Fermions at fillings 3/8, 4/9 and 3/5 of the lowest Landau level, with V₁ = 1 and V₅ = 0.1

Spin-polarized fermions on the infinite plane are confined to the lowest Landau level, with ν particles per flux quantum. A pair with relative angular momentum m costs Vₘ, with V₁ = 1 and V₅ = 0.1, and all others zero. We bound e, the least energy per particle, in this projected model.

Bounds are rounded outwards: lower ones down, and upper ones (the trial states' energies) up. Gaps and percentages come from the printed numbers.

The guiding centres Rⱼ have a structure factor s = ⟨|Σⱼ exp(ik·Rⱼ)|²⟩/N ≥ 0, averaged over angles and without the mean density's peak. Write x = k² and [f] = ∫s f exp(−x/2) dx. A particle has on average aₘ = 2ν − 2(−1)ᵐ + [Lₘ] ≥ 0 partners of relative angular momentum m, with Laguerre's Lₘ(x). The statistics make aₘ = 0 for even m. Pairs of holes can't be negative in number either, so aₘ ≥ 8 − 4/ν for odd m. With U = L₁ + 0.1L₅ = 11/10 − (3/2)x + (1/2)x² − (1/6)x³ + (1/48)x⁴ − (1/1200)x⁵, e = ½ΣVₘaₘ = 1.1ν + 1.1 + [U]/2. Since s ≥ 0, any W ≤ U has [W] ≤ [U]. A certificate is a W whose moment the constraints bound from below. Interval arithmetic proves each inequality for all x > 0.

Those are the pair constraints. For three-fermion operators O, ⟨O†O + OO†⟩ ≥ 0 gives matrix conditions on the same unknowns. T2 is for a pair with odd m and a hole with angular momentum j about it, up to some m + j. Its diagonal is aₘ/4 + [ψ] ≥ 1, where ψ = 2(i!/(i + l)!) xˡ Lᵢ⁽ˡ⁾(x)² exp(−x/2), i = min(m, j) and l = |m − j|. T1 is for three particles, up to some total angular momentum, and starts with 3a₁ + a₃ ≥ 16 − 16/(3ν).

ν = 3/8. No short certificate was found that gains much.

ν = 4/9. No short certificate was found that gains much.

ν = 3/5. Take W = U.

So [W] = −154/75 + (a₁ − 4/3) + 0.1(a₅ − 4/3), and e ≥ 1.76 − 77/75 = 11/15.

Upper bounds come from Hartree–Fock states. Uniform occupation gives 2νΣVₘ, and each density wave adds its direct energy less its exchange. Laughlin's 1/p state has aₘ = 0 for m < p, so its energy is at most the largest that the constraints then allow. Each crystal starts as named and is iterated towards self-consistency, which changes its pattern where marked. Three crystals that converged poorly are left out.

State | ν = 3/8 | ν = 4/9 | ν = 3/5
uniform occupation | 0.825 | 0.978 | 1.320
stripes | 0.424 (period 3.4) | 0.595 (period 3.4) | 1.055 (period 3.4)
triangular Wigner crystal | 0.337 | 0.519 | 0.999 (of holes)
triangular crystal of 2-particle bubbles | 0.612 | 0.726 | 1.106 (of holes, partly rearranged)
domains of Laughlin's 1/3 and 2/3 | 0.397 | 0.679 | 1.074

Optimized lower bounds follow, first from the pair constraints up to a given m, and last with one group of them left out.

Constraints | ν = 3/8 | ν = 4/9 | ν = 3/5 | Time
m ≤ 5 | 0 | 0 | 0.733 | 0.01 s
m ≤ 7 | 0 | 0 | 0.733 | 0.01 s
m ≤ 11 | 0 | 0 | 0.733 | 0.02 s
m ≤ 15 | 0 | 0 | 0.733 | 0.02 s
m ≤ 19 | 0 | 0 | 0.733 | 0.03 s
pairs and T1 to 15 | 0 | 0.087 | 0.745 | 0.1 s
pairs and T2 to 4 | 0 | 0 | 0.733 | 0.04 s
pairs and T2 to 10 | 0.011 | 0.220 | 0.774 | 0.4 s
pairs and T1 to 15 and T2 to 16 | 0.039 | 0.255 | 0.800 | 1.2 s
m ≤ 19 without aₘ ≥ 0 | −0.367 | −0.082 | 0.733 | –
m ≤ 19 without hole pairs | – | – | 0.557 | –

With gaps relative to the best trial energy:
At ν = 3/8, 0.039 ≤ e ≤ 0.337 (88%); T1 and T2 close 12% of the gap that pairs leave.
At ν = 4/9, 0.255 ≤ e ≤ 0.519 (51%); T1 and T2 close 49% of the gap that pairs leave.
At ν = 3/5, 0.800 ≤ e ≤ 0.999 (20%); T1 and T2 close 25% of the gap that pairs leave.

The first amplitudes at the relaxations' optima are uncertified. They're left out for ν = 3/8 and ν = 4/9.

m | 1 | 3 | 5 | 7
ν = 3/5: aₘ with pair constraints | 1.33 | 3.78 | 1.33 | 2.37
with T1 and T2 | 1.38 | 3.42 | 2.24 | 1.76
in the best trial state | 1.72 | 2.68 | 2.74 | 2.19